Free energy of the lattice gas on the square lattice with axial second neighbours

The infinite square lattice with axial second neighbours has a site at each integer (x,y). Sites that differ by (1,0) or (0,1) share a bond of type 1, and those that differ by (2,0) share a bond of type 2. Each site holds n = 0 or 1 particles. The Boltzmann weight has a factor (1/3)^(nᵢnⱼ) for each bond of type 1 and (5/2)^(nᵢnⱼ) for each bond of type 2. Z sums these weights on a box of N sites with free boundaries. Bound p = lim (ln Z)/N, which is −βf per site.

Bounds are rounded outwards (lower ones down, upper ones up). Gaps and percentages come from the printed numbers.

Label sublattices by x + y mod 2, and give the states 0, 1 independent probabilities (26/27, 1/27) on sublattice 0; (2/9, 7/9) on sublattice 1. By Gibbs–Bogoliubov, p is at least any state's entropy plus its mean log weight, here 0.34406 + 0.05761 ln(1/3) + 0.30316 ln(5/2), so p ≥ 0.5585.

Order the sites by y, then x, and write the weight as a product of one factor W per site, which depends on that site and on a few earlier ones, its shield. Summing over the last site turns its W into a number R(shield), and so on backwards, so each site multiplies Z by between min R and max R. Moving a positive factor from some sites in one W to their translates in another leaves p unchanged, and can make R more even. Site 0 is the origin, and its shield is the first k of 1, 2, … = (−1,0), (−2,0), (0,−1), (1,−1), (2,−1), (3,−1), (4,−1), (5,−1), (−3,0), (6,−1), (−4,0), (7,−1).

With nothing moved, only the sites that interact with site 0 matter.
W = (1/3)^(n₀n₁ + n₀n₃) · (5/2)^(n₀n₂), so R(000) = 2, R(001) = R(100) = 1 + 1/3 = 4/3, R(010) = 1 + 5/2 = 7/2, R(011) = R(110) = 1 + 5/6 = 11/6, R(101) = 1 + 1/9 = 10/9, R(111) = 1 + 5/18 = 23/18.
Hence 10/9 ≤ e^p ≤ 7/2, and 0.105 ≤ p ≤ 1.253.

At k = 3, move factors from 1 to 0; 2 to 0 and 3 to 0.
W = (1/3)^(n₀n₁ + n₀n₃) · (5/2)^(n₀n₂) · (13/18)^(2n₀ − n₁ − n₃) · (13/10)^(n₀ − n₂), so R(000) = 1 + 0.678 = 1.678, R(001) = R(100) = 1.385 + 0.313 = 1.698, R(010) = 0.769 + 1.304 = 2.073, R(011) = R(110) = 1.065 + 0.602 = 1.667, R(101) = 1.9172 + 0.1444 ≈ 2.062, R(111) = 1.475 + 0.278 = 1.753.
Hence, rounding outwards, 1.666 ≤ e^p ≤ 2.074, and 0.510 ≤ p ≤ 0.730.

Next, arbitrary moved factors are optimized for each side separately, the lower one by a local search. The upper bound is then the Markov entropy decomposition, which replaces the entropy per site by that of a site given its shield. Gaps are relative to Δ = p − 0.3729, the gain over uniformly random states, which is 0.225 at the midpoint of the best bounds.
k | shield states | p ≥ | p ≤ | gap/Δ | time
3 | 8 | 0.519 | 0.667 | 66% | 0.05 s
4 | 16 | 0.521 | 0.638 | 52% | 0.05 s
5 | 32 | 0.568 | 0.628 | 27% | 0.06 s
6 | 64 | 0.571 | 0.616 | 20% | 0.07 s
8 | 256 | 0.586 | 0.609 | 10% | 0.1 s
10 | 1,024 | 0.590 | 0.606 | 7.1% | 0.7 s
12 | 4,096 | 0.591 | 0.604 | 5.8% | 20 s

Adding (2,−1) at k = 5 divides the gap by 2.0, while adding (1,−1) at k = 4 removes 21% of it. The table's lower bounds first beat the product state's at k = 5. The Bethe approximation, 0.5809, lies 4.5% of Δ below the best lower bound. At k = 8, the upper bound is 1.253 with nothing moved, 0.682 with one-site factors, 0.618 with pairs, 0.610 with triples and 0.609 with four-site factors, as with all factors.

The local distribution that attains the k = 12 upper bound has, uncertified, ⟨nᵢnⱼ⟩ = 0.046 on type 1, ⟨nᵢnⱼ⟩ = 0.245 on type 2 and ⟨nᵢ⟩ = 0.378, against 0.029, 0.303 and 0.407 in the product state. With an added weight w^(nᵢ) for each site, w = 3/4 gives p ≤ 0.501 and w = 4/3 gives p ≤ 0.718. As p is convex in ln w, with slope ⟨nᵢ⟩, chords to p ≥ 0.591 prove 0.31 ≤ ⟨nᵢ⟩ ≤ 0.45, averaged over sites.